The one-dimensional soft-Coulomb model of H–He–H

Four electrons on a continuous line repel by w(r) = 1/√(r² + 1), in atomic units. Fixed nuclei of charges 1, 2 and 1 at x = −2, −0.5 and 2 attract each with v(x) = −1/√((x + 2)² + 1) − 2/√((x + 0.5)² + 1) − 1/√((x − 2)² + 1). E is the lowest singlet, and E′ the lowest triplet. Nuclear repulsion is not included.

Bounds, including those on v, orbital energies and Onsager's cost, are rounded outwards (lower ones down, upper ones up). Gaps and the percentage recovered come from the printed numbers.

Cutting the line at ±16 with Neumann conditions can only lower E, and v ≥ −0.256 outside. With one, two, three or four electrons out there, their repulsion dropped and the rest bounded as below, the energy is at least −5.177 − 0.256 = −5.433, −4.253 − 2 × 0.256 = −4.765, −2.481 − 3 × 0.256 = −3.249 or −4 × 0.256 = −1.024. So a lower bound for |x| < 16 holds on the whole line, up to −5.433.

At the nuclei, v(−2) = −1 − 2/√3.25 − 1/√17 = −2.352, v(−0.5) = −1/√3.25 − 2 − 1/√7.25 = −2.926 and v(2) = −1/√17 − 2/√7.25 − 1 = −1.985. Inside the cuts, orbitals 1 to 5 have energies of at least −2.481, −1.842, −1.438, −1.018, −0.749. Dropping w gives E ≥ −2 × 2.481 − 2 × 1.842 = −8.646.

Onsager: w is positive definite, so the four electrons with countercharges 1, 1.3 and 1 at −2, −0.5 and 2 have energy ≥ 0, self-terms included. In place of their repulsion, v becomes −0.7/√((x + 0.5)² + 1), at a cost of ½(4 + 1² + 1.3² + 1²)w(0) + 1.3w(1.5) + 1.3w(2.5) + w(4) ≤ 5.292. The new levels inside the cuts give E ≥ −2 × 0.441 − 2 × 0.156 − 5.292 = −6.486, recovering 71% of w's effect (about 3.04).

A preliminary trial state gives E ≤ −5.59. Bazley's inequality w ≥ P[P(w + c)⁻¹P]⁻¹P − c holds for any projection P and shift c > 0. If P keeps the orbital products with energy under the cutoff −5.59 + 6c, all others stay at or above −5.59, and a finite matrix gives the bound. Projected singly, the pairs in the orbitals (1,1,2,2), even or odd under exchange, would trade means for harmonic means:
pair | number | ⟨w⟩ | 1/⟨1/(w + 0.02)⟩ − 0.02
(1,1) even | 1 | 0.744 | 0.675
(1,2) odd | 3 | 0.564 − 0.100 ≈ 0.464 | 0.413
(1,2) even | 1 | 0.564 + 0.100 ≈ 0.664 | 0.572
(2,2) even | 1 | 0.558 | 0.428
First order is about −8.646 + 0.744 + 3 × 0.464 + 0.664 + 0.558 ≈ −5.288. The cutoff −5.47 keeps 167 singlets and gives −5.621. The best trial state's main configurations in the first eight orbitals have these uncertified weights.
orbitals | energy | in that matrix's lowest state | in the best trial state
(1,1,2,2) | −2 × 2.481 − 2 × 1.842 = −8.646 | 0.6218 | 0.6152
(1,1,2,4) | −2 × 2.481 − 1.842 − 1.018 = −7.822 | 0.2109 | 0.2130
(1,2,2,3) | −2.481 − 2 × 1.842 − 1.438 = −7.603 | 0.0506 | 0.0525
(1,1,2,3) | −2 × 2.481 − 1.842 − 1.438 = −8.242 | 0.0487 | 0.0485
(1,1,3,3) | −2 × 2.481 − 2 × 1.438 = −7.838 | 0.0347 | 0.0346
(1,1,4,4) | −2 × 2.481 − 2 × 1.018 = −6.998 | 0.0062 | 0.0064
(1,1,3,5) | −2 × 2.481 − 1.438 − 0.749 = −7.149 | 0.0045 | 0.0045
all others | – | 0.0226 | 0.0253

Rayleigh–Ritz with walls at ±16 gives upper bounds, and gaps are relative to w's effect, 3.04.
c | cutoff | Neumann states | lower | upper | gap | time
0.02 | −5.47 | 167 | −5.621 | −5.602 | 0.63% | 0.12 s
0.15 | −4.69 | 442 | −5.6117 | −5.6039 | 0.26% | 0.20 s
0.3 | −3.79 | 1134 | −5.6081 | −5.6045 | 0.12% | 0.93 s
So −5.6081 ≤ E ≤ −5.6045. The trial state has ⟨Σw⟩ ≈ 2.70 and largest natural occupations 1.988, 1.881, 0.113, 0.014, with 1.26, 1.40 and 1.34 electrons nearest to x = −2, −0.5 and 2.

The same method encloses the other state.
state | bound without w (inside the cuts) | main orbitals and weight | lower | upper | minus E
lowest triplet | −8.242 | (1,1,2,3), 65% | −5.4788 | −5.4722 | [0.1257, 0.1359]

Moving the three nuclei gives:
spacings | nuclear repulsion | that plus E | E′ − E (≥ 0 by Lieb–Mattis)
0.5, 1.5 | 2w(0.5) + 2w(1.5) + w(2) = 3.3455 | [−2.9757, −2.9674] | [0.1329, 0.1982]
1, 2 | 2w(1) + 2w(2) + w(3) = 2.6249 | [−3.3470, −3.3400] | [0.1589, 0.1869]
1.5, 2.5 | 2w(1.5) + 2w(2.5) + w(4) = 2.09472 | [−3.5134, −3.5097] | [0.1257, 0.1359]
2, 3 | 2w(2) + 2w(3) + w(5) = 1.7230 | [−3.5592, −3.5523] | [0.0623, 0.0802]
3, 4 | 2w(3) + 2w(4) + w(7) = 1.2589 | [−3.5623, −3.5529] | [0, 0.0183]